Quantum bond vibrations in a C₁₅H₁₁ skeleton with two six-membered rings and one seven-membered ring

In a Su–Schrieffer–Heeger model without Coulomb terms, 15 π electrons in all, each of spin ½, move on 15 carbon atoms, bonded along 1–2–3–4–5–6–7–8–9–10–11–1, 4–10, 5–15–14–13–12–6. The one-electron matrix h has −t on each of the 17 bonds, and each t is the coordinate of its own untruncated oscillator, with the potential (t − 1)²/κ and the quantum ω. In units of an unstrained bond's hopping, κ = 1 and ω = 0.05. Enclose the ground energy E, counted from the free oscillators' zero-point energy.

Bounds are rounded outwards (lower ones down, upper ones up), and both terms of a bond's energy are rounded so as to lower it. The tables' gaps come from the printed numbers.

At t = 1, det(x + h) = (x² − x − 1)(x⁶ − 8x⁴ − x³ + 16x² + x − 8)(x⁷ + x⁶ − 7x⁵ − 5x⁴ + 13x³ + 6x² − 7x − 1). The occupied Hückel levels are −2.416, −1.989, −1.618, −1.311, −1.253, −0.850, −0.796, 0.132, the last singly, which give −20.334. A Lewis structure that doubles 1–11, 3–4, 5–15, 6–12, 7–8, 9–10, 13–14, at t = 2, gives E ≤ −7·3 = −21.

At any geometry the electrons' energy is at least −tr|X|, with X = h − μ, and tr|X| ≤ tr(A + XA⁻¹X)/2 for every matrix A > 0. That is quadratic in the t's, so H lies above a set of softened harmonic oscillators. For μ = 0 and a diagonal A, each atom adds −A/2. A bond gains −ct², with c the mean of 1/A on its two atoms, and its ground energy is −c/(1 − κc) + (ω/2)(√(1 − κc) − 1).
A = 2.5, as in McClelland's bound, gives E ≥ −15·1.25 − 17(0.6667 + 0.0057) = −30.1808. Better, take A = 2.4 on the eleven atoms with two bonds and 2.8 on the four atoms with three bonds:
eight bonds of type 2–2: c = 5/12, 1 − κc = 7/12, energy −0.7143 − 0.006
six bonds of type 2–3: c = 65/168, 1 − κc = 103/168, energy −0.6311 − 0.0055
three bonds of type 3–3: c = 5/14, 1 − κc = 9/14, energy −0.5556 − 0.005
So E ≥ −(11·2.4 + 4·2.8)/2 − 8·0.7203 − 6·0.6366 − 3·0.5606 = −30.0638.

From above, relaxing the bonds to t = 1 + κp, with p the bond order, moves the levels to −3.77, −3.23, −2.64, −2.08, −1.97, −1.41, −1.37, 0.18, at an elastic cost of 6.213. From the unrounded levels, that determinant gives E ≤ −26.532, and mixing in states with one phonon and one electron–hole pair gives E ≤ −26.571 (20 ms). The tables give upper minus lower bound relative to the upper bound's gain over Hückel, here 6.237. The choice A = |X|, with μ at the Fermi level, makes the inequality exact at one geometry, but here μ lies on the half-filled level, so |X| is singular. The first two rows are worked above, and the last bound is a separate certificate with a full matrix A.
A | E ≥ | gap
a number | −30.1808 | 58%
by number of bonds | −30.0638 | 56%
optimized (0.3 s) | −26.935 | 5.8%

The optimized A leaves frequencies of 0.04 to 0.80 times ω. Against the determinant it loses 0.403, 58% of that in the potential's minimum and 42% in zero-point energy, while the phonon admixture gains 0.039. Uncertified:
bonds | relaxed t | mean t in the lower bound
1–2, 13–14 | 1.63 | 1.63
1–11, 12–13 | 1.69 | 1.69
2–3, 14–15 | 1.66 | 1.67
3–4, 5–15 | 1.64 | 1.63
4–5 | 1.35 | 1.36
4–10, 5–6 | 1.54 | 1.54
6–7, 9–10 | 1.48 | 1.46
6–12, 10–11 | 1.58 | 1.58
7–8, 8–9 | 1.67 | 1.65

one change | range of relaxed t | E ≥, optimized A | E ≤ | gap
ω = 0.03 | as above | −26.868 | −26.556 | 5.0%
ω = 0.3 | as above | −27.726 | −26.736 | 15%
ω = 0.5 | as above | −28.290 | −26.844 | 22%
ω = 1 | as above | −29.569 | −27.059 | 37%
κ = 0.1 | 1.04 to 1.07 | −21.024 | −20.958 | 11%
κ = 0.2 | 1.08 to 1.14 | −21.684 | −21.582 | 8.2%
κ = 0.3 | 1.12 to 1.21 | −22.340 | −22.206 | 7.2%
κ = 1.2 | 1.40 to 1.83 | −28.260 | −27.819 | 5.9%
κ = 1.5 | 1.48 to 2.05 | −30.257 | −29.691 | 6.0%